Spectral gap of a quantum graph with 13 vertices and 20 wires

The wires are AC, AG, CD, EH, JL of length 1; AB, AL, DK, EF, FI, IM, KL of length 2; BC, BE, DG, EG, FH, FJ, HJ, IK of length 3. The Hamiltonian is −d²/dx², with ψ continuous and outgoing slopes that add up to zero at each vertex, so λ₁ = 0. Bound the gap λ₂. Does an extra wire raise it or lower it?

Bounds are rounded outwards (lower ones down, upper ones up). Percentages and ratios come from the printed bounds.

Cutting IM disconnects the graph, so rearrangement compares it only with an interval of the same length 43 (Nicaise): λ₂ ≥ π²/1849 ≥ 0.00533.

From above, take ψ linear on each wire, with A = −5, B = −6, C = −6, D = −5, E = 1, F = 5, G = −5, H = 3, I = 9, J = 2, K = 1, L = 0, M = 11.

wire | ℓ | ∫ψ′² | ∫ψ | ∫ψ²
AB | 2 | 1/2 | −11 | 182/3
AC | 1 | 1 | −11/2 | 91/3
AG | 1 | 0 | −5 | 25
AL | 2 | 25/2 | −5 | 50/3
BC | 3 | 0 | −18 | 108
BE | 3 | 49/3 | −15/2 | 31
CD | 1 | 1 | −11/2 | 91/3
DG | 3 | 0 | −15 | 75
DK | 2 | 18 | −4 | 14
EF | 2 | 8 | 6 | 62/3
EG | 3 | 12 | −6 | 21
EH | 1 | 4 | 2 | 13/3
FH | 3 | 4/3 | 12 | 49
FI | 2 | 8 | 14 | 302/3
FJ | 3 | 3 | 21/2 | 39
HJ | 3 | 1/3 | 15/2 | 19
IK | 3 | 64/3 | 15 | 91
IM | 2 | 2 | 20 | 602/3
JL | 1 | 4 | 1 | 4/3
KL | 2 | 1/2 | 1 | 2/3
all | 43 | 683/6 | 13/2 | 2815/3

With its mean removed, λ₂ ≤ (683/6)/(2815/3 − (13/2)²/43) = 58738/483673 ≤ 0.1215.

On all such functions, ∫ψ′² − 0.117∫ψ² has the diagonal (2.766, 0.8547, 2.138, 1.599, 1.816, 1.277, 1.394, 1.394, 1.060, 1.394, 1.060, 1.805, 0.422) and the off-diagonals −1.0195 for ℓ = 1, −0.539 for ℓ = 2 and −0.3918 for ℓ = 3. Of its pivots 2.77, 0.750, 1.30, 0.798, 1.46, 1.08, −0.685, 1.15, 0.797, 0.945, 0.797, 1.44, 0.021, one is negative, so these functions' gap exceeds 0.117. The rest of a general ψ vanishes at the vertices, adds its energy without a cross term, and costs at least π²/9. By Cauchy–Schwarz, 1/λ₂ ≤ 1/0.117 + 9/π², so λ₂ ≥ 0.1057. Dividing the wires into equal elements, the same two arguments give:

length | nodes | lower | upper | width/upper | time
1 | 36 | 0.1131 | 0.1145 | 1.2% | 2 ms
1/2 | 79 | 0.11334 | 0.11368 | 0.30% | 5 ms
1/4 | 165 | 0.113393 | 0.113475 | 0.072% | 20 ms
1/8 | 337 | 0.113404 | 0.113425 | 0.019% | 0.1 s

On a wire of length ℓ, a solution of energy k² is fixed by its end values, which allows an exact count. The number of levels below k² is Σ⌊kℓ/π⌋ plus the number of negative Gaussian pivots of the vertex matrix with diagonal Σ cot kℓ and off-diagonals −1/sin kℓ.

Here every kℓ is below π, so only the pivots count.

k | pivots, A to M | count
0.33676 | 8.22, 2.20, 3.80, 2.33, 4.24, 3.16, −2.45, 3.16, 2.31, 2.58, 2.27, 4.14, 9.2×10⁻⁶ | 1
0.33677 | 8.22, 2.20, 3.80, 2.33, 4.24, 3.16, −2.45, 3.16, 2.31, 2.58, 2.27, 4.14, −0.00017 | 2

The count alone gives 0.1134072 ≤ λ₂ ≤ 0.1134141, and its lower bound is 21 times the first one.

An extra wire adds both a connection and some length. The same count is repeated for four of the 78 pairs of vertices, starting where the trial ψ differs most.

added | ℓ | trial ψ at its vertices | new λ₂ ≥ | new λ₂ ≤ | change of midpoint
BM | 1 | −6, 11 | 0.14321 | 0.14322 | +26%
BM | 3 | −6, 11 | 0.13817 | 0.13818 | +22%
BM | 8 | −6, 11 | 0.083183 | 0.083184 | −27%
AH | 1 | −5, 3 | 0.12780 | 0.12781 | +13%
AH | 3 | −5, 3 | 0.12156 | 0.12157 | +7.2%
AH | 8 | −5, 3 | 0.10790 | 0.10791 | −4.9%
EG | 1 | 1, −5 | 0.12281 | 0.12282 | +8.3%
EG | 3 | 1, −5 | 0.11689 | 0.11690 | +3.1%
EG | 8 | 1, −5 | 0.10012 | 0.10013 | −12%
CD | 1 | −6, −5 | 0.11051 | 0.11052 | −2.6%
CD | 3 | −6, −5 | 0.10281 | 0.10282 | −9.3%
CD | 8 | −6, −5 | 0.076269 | 0.076270 | −33%

Among these, the largest rise is 26%, for BM of length 1, and the largest fall is 33%, for CD of length 8.